Rydberg blockade on a king's graph with vacancies (20 atoms), at detuning Δ = 0.5

20 atoms sit on a square grid of spacing 1 (dots are empty):
  1  2  3  4  5
  6  7  8  .  9
 10 11 12  . 13
 14 15 16 17  .
 18  . 19 20  .
A radius of 1.6 blockades 46 pairs. No such pair may be doubly excited. In units of half the Rabi frequency, H = −Σ σˣᵢ − Δk on the allowed configurations, where k counts excited atoms and Δ = 0.5. Bound the lowest energy E₀.

Bounds, including those on Hψ/ψ, ⟨k⟩ and the cliques' levels, are rounded outwards (lower ones down, upper ones up). Widths come from the printed bounds.

Keeping the blockade only inside the cliques {1,2,6,7}, {3}, {4,5,9}, {8,12}, {10,11,14,15}, {13}, {16,17,19,20}, {18} enlarges the space, which can only lower the energy. Each clique is then a superatom whose drive grows as √size, with lowest level −(0.5 + √(0.25 + 4×4))/2 > −2.266, −(0.5 + √(0.25 + 4×3))/2 = −2, −(0.5 + √(0.25 + 4×2))/2 > −1.687 and −(0.5 + √(0.25 + 4×1))/2 > −1.281, so E₀ ≥ −3×2.266 − 2 − 1.687 − 3×1.281 = −14.328.

Off-diagonal elements are ≤ 0, so E₀ ≥ min Hψ/ψ for any ψ > 0 (Barta). The N(k) configurations with k excitations leave at most F(k) atoms free to be excited. Take ψ = 0.74ᵏ. Then Hψ/ψ (last column) is lowest for an excited set that leaves the most free:
k | N | such a set | its free atoms | F | −k/0.74 − 0.5k − 0.74F ≥
0 | 1 | {} | {1…20} | 20 | −14.8
1 | 20 | {5} | {1,2,3,6,7,8,10…20} | 17 | −14.44
2 | 144 | {5,13} | {1,2,3,6,7,8,10,11,12,14,15,16,18,19,20} | 15 | −14.81
3 | 477 | {5,13,18} | {1,2,3,6,7,8,10,11,12,16,19,20} | 12 | −14.44
4 | 764 | {1,3,5,13} | {10,11,12,14,15,16,18,19,20} | 9 | −14.07
5 | 580 | {1,3,5,10,18} | {12,13,16,17,19,20} | 6 | −13.7
6 | 210 | {1,3,5,10,13,18} | {12,16,19,20} | 4 | −14.07
7 | 35 | {1,3,5,10,12,13,18} | {19,20} | 2 | −14.44
8 | 2 | {1,3,5,10,12,13,18,19} | {} | 0 | −14.82
So this ψ gives E₀ ≥ −14.82. From above, ψ = 0.65ᵏ weights the rows by N×0.4225ᵏ ≈ 1, 8.45, 25.7, 36.0, 24.3, 7.81, 1.19, 0.0841, 0.00203. The unrounded weights give ⟨k⟩ ≥ 2.9836, so E₀ ≤ −(0.5 + 2/0.65)⟨k⟩ ≤ −10.67.

Now let ψ be any function of k. Barta gives E₀ ≥ −14.12 if every ratio r(k) = ψ(k+1)/ψ(k) has F(k)r(k) ≤ 14.12 − 0.5k − k/r(k−1). Rounding each down:
  r(0) = 14.12/20 → 0.706
  r(1) = (14.12 − 0.5 − 1/0.706)/17 → 0.7178
  r(2) = (14.12 − 1 − 2/0.7178)/15 → 0.6889
  r(3) = (14.12 − 1.5 − 3/0.6889)/12 → 0.6887
  r(4) = (14.12 − 2 − 4/0.6887)/9 → 0.7013
  r(5) = (14.12 − 2.5 − 5/0.7013)/6 → 0.7483
  r(6) = (14.12 − 3 − 6/0.7483)/4 → 0.7754
  r(7) = (14.12 − 3.5 − 7/0.7754)/2 → 0.7962
and finally 14.12 − 4 − 8/0.7962 ≈ 0.072 ≥ 0. This is a tridiagonal eigenproblem with squared off-diagonals (k+1)F(k) = 20, 34, 45, 48, 45, 36, 28, 16. Rayleigh's upper bound replaces F(k) by its mean (k+1)N(k+1)/N(k), giving 20, 2²×144/20 ≈ 28.8, 3²×477/144 ≈ 29.8, 4²×764/477 ≈ 25.6, 5²×580/764 ≈ 19.0, 6²×210/580 ≈ 13.0, 7²×35/210 ≈ 8.17, 8²×2/35 ≈ 3.66.

Barta's and Rayleigh's bounds, each optimized separately, with parameters counted after symmetry and widths relative to the 7.452 that driving provably gains below −4:
  ψ(k), from the two tridiagonal eigenvalues (8 parameters): [−14.1191, −10.7362], 45%
  a factor per excited atom (20 parameters, 0.2 s): [−12.9867, −11.4146], 21%
  × a function of k (27 parameters, 0.2 s): [−12.3901, −11.4246], 13%
  × a factor per free atom (43 parameters, 0.8 s): [−11.6562, −11.4493], 2.8%
  × pair factors at distance 2 in the blockade graph (92 parameters, 5 s): [−11.5451, −11.4506], 1.3%
  eigenvector (all 2233 configurations): [−11.4521, −11.4520]

Eigenvectors also give E₀ ≥ −10.5327 at Δ = 0.25 and −12.5098 at 0.75. By concavity in Δ, the ground state's ⟨k⟩ lies between 4(11.452 − 10.5327) = 3.6772 and 4(12.5098 − 11.452) = 4.2312.